Ground state of a quantum tree with two Dirichlet ends

The wires are AB, CF, FH, GJ, JK, JL, JM, GO of length 1; BC, CD, DE, DG, FI, BO of length 3. On each, the Hamiltonian is −d²/dx². At an end marked O, ψ = 0. At the vertices A to M, ψ is continuous and its outgoing slopes add up to zero. Bound the lowest level λ₁.

Bounds are rounded outwards (lower ones down, upper ones up), and the tabulated energies are rounded up. Gaps come from the printed bounds.

The total length is 26, and cutting AB, CF, DE, FH, FI, GJ, JK, JL or JM would isolate a part from O, so rearrangement onto an interval with one free end gives λ₁ ≥ π²/2704 ≥ 0.00365.

The torsion function w solves −w″ = 1. Its vertex values, named after the vertices, obey Σ(own − neighbour's)/ℓ = Σℓ/2, summed over a vertex's wires, of lengths ℓ:

2A − 2B = 1
−6A + 10B − 2C = 21
−2B + 10C − 2D − 6F = 21
−2C + 6D − 2E − 2G = 27
−2D + 2E = 9
−6C + 14F − 6H − 2I = 15
−2D + 14G − 6J = 15
−2F + 2H = 1
−2F + 2I = 9
−G + 4J − K − L − M = 2
−2J + 2K = 1
−2J + 2L = 1
−2J + 2M = 1

So (A, B, C, D, E, F, G, H, I, J, K, L, M) = (769, 756, 1200, 1020, 1137, 1317, 372, 1330, 1434, 463, 476, 476, 476)/26.

wire | ℓ | w, with x from the first end | maximum | ∫w | ∫w²
AB | 1 | 769/26 − x²/2 | 769/26 at A | 1147/39 | 865.0
BC | 3 | 378/13 + 187x/26 − x²/2 | 600/13 at C | 115.10 | 4489.0
CD | 3 | 600/13 − 21x/26 − x²/2 | 600/13 at C | 130.33 | 5674.0
CF | 1 | 600/13 + 5x − x²/2 | 1317/26 at F | 1891/39 | 2352.7
DE | 3 | 510/13 + 3x − x²/2 | 1137/26 at E | 1647/13 | 5355.7
DG | 3 | 510/13 − 177x/26 − x²/2 | 510/13 at D | 82.56 | 2427.6
FH | 1 | 1317/26 + x − x²/2 | 665/13 at H | 50.99 | 2599.7
FI | 3 | 1317/26 + 3x − x²/2 | 717/13 at I | 4185/26 | 8641.6
GJ | 1 | 186/13 + 4x − x²/2 | 463/26 at J | 16.14 | 261.6
JK | 1 | 463/26 + x − x²/2 | 238/13 at K | 18.14 | 329.1
JL | 1 | 463/26 + x − x²/2 | 238/13 at L | 18.14 | 329.1
JM | 1 | 463/26 + x − x²/2 | 238/13 at M | 18.14 | 329.1
BO | 3 | 378/13 − 213x/26 − x²/2 | 378/13 at B | 45.87 | 912.9
GO | 1 | 186/13 − 359x/26 − x²/2 | 186/13 at G | 7.24 | 69.4

For a positive function, the least value of −w″/w is a lower bound (Barta), so λ₁ ≥ 1/max w ≥ 0.01813. As a trial state, w gives λ₁ ≤ ∫w/∫w² ≈ 868.2/34637, at most 0.02507.

A bound on λ₂ comes from the trace of the Green function. Between vertices it is the inverse R of the conductance matrix, and 13R has the lower triangle

A: 43
B: 30 30
C: 21 21 42
D: 12 12 24 36
E: 12 12 24 36 75
F: 21 21 42 24 24 55
G: 3 3 6 9 9 6 12
H: 21 21 42 24 24 55 6 68
I: 21 21 42 24 24 55 6 55 94
J: 3 3 6 9 9 6 12 6 6 25
K: 3 3 6 9 9 6 12 6 6 25 38
L: 3 3 6 9 9 6 12 6 6 25 25 38
M: 3 3 6 9 9 6 12 6 6 25 25 25 38

Setting ψ = 0 at all vertices lowers no level, and reduces Σ1/λₙ by T = Σℓ(Rᵤᵤ + Rᵤᵥ + Rᵥᵥ)/3 = (103 + 279 + 306 + 139 + 441 + 171 + 178 + 612 + 49 + 88 + 88 + 88 + 90 + 12)/39 = 2644/39. It leaves the lowest levels π²/9 and π²/9. So 1/λ₁ ≤ T + 9/π², or λ₁ ≥ 0.01455, and 1/λ₂ ≤ T + 18/π² − 1/0.02507, or λ₂ ≥ 0.0336.

With more digits, the energy of w is 868.186/34636.5 ≈ 0.0250656, and its variance is 26/34636.5 − 0.0250656² ≈ 0.0001224. Temple's bound is 0.0250656 − 0.0001224/(0.0336 − 0.0250656), so λ₁ ≥ 0.01072, no better than Barta's 0.01813. Each further step solves −v″ = w and replaces w by v. The table gives its energy and variance, and Temple's bound both with λ₂ ≥ 0.0336 and with λ₂ ≥ 0.0918, which an exact count of levels proves.

step | upper | variance | lower, with 0.0336 | with 0.0918 | smaller gap/upper | time so far
1 | 0.02507 | 0.0001224 | 0.01072 | 0.02323 | 7.3% | <1 ms
2 | 0.024357 | 2.73×10⁻⁶ | 0.024061 | 0.024316 | 0.17% | 2 ms
3 | 0.0243279 | 1.316×10⁻⁷ | 0.0243137 | 0.0243259 | 0.0082% | 4 ms
4 | 0.024326263 | 8.0×10⁻⁹ | 0.02432540 | 0.02432614 | 0.00051% | 7 ms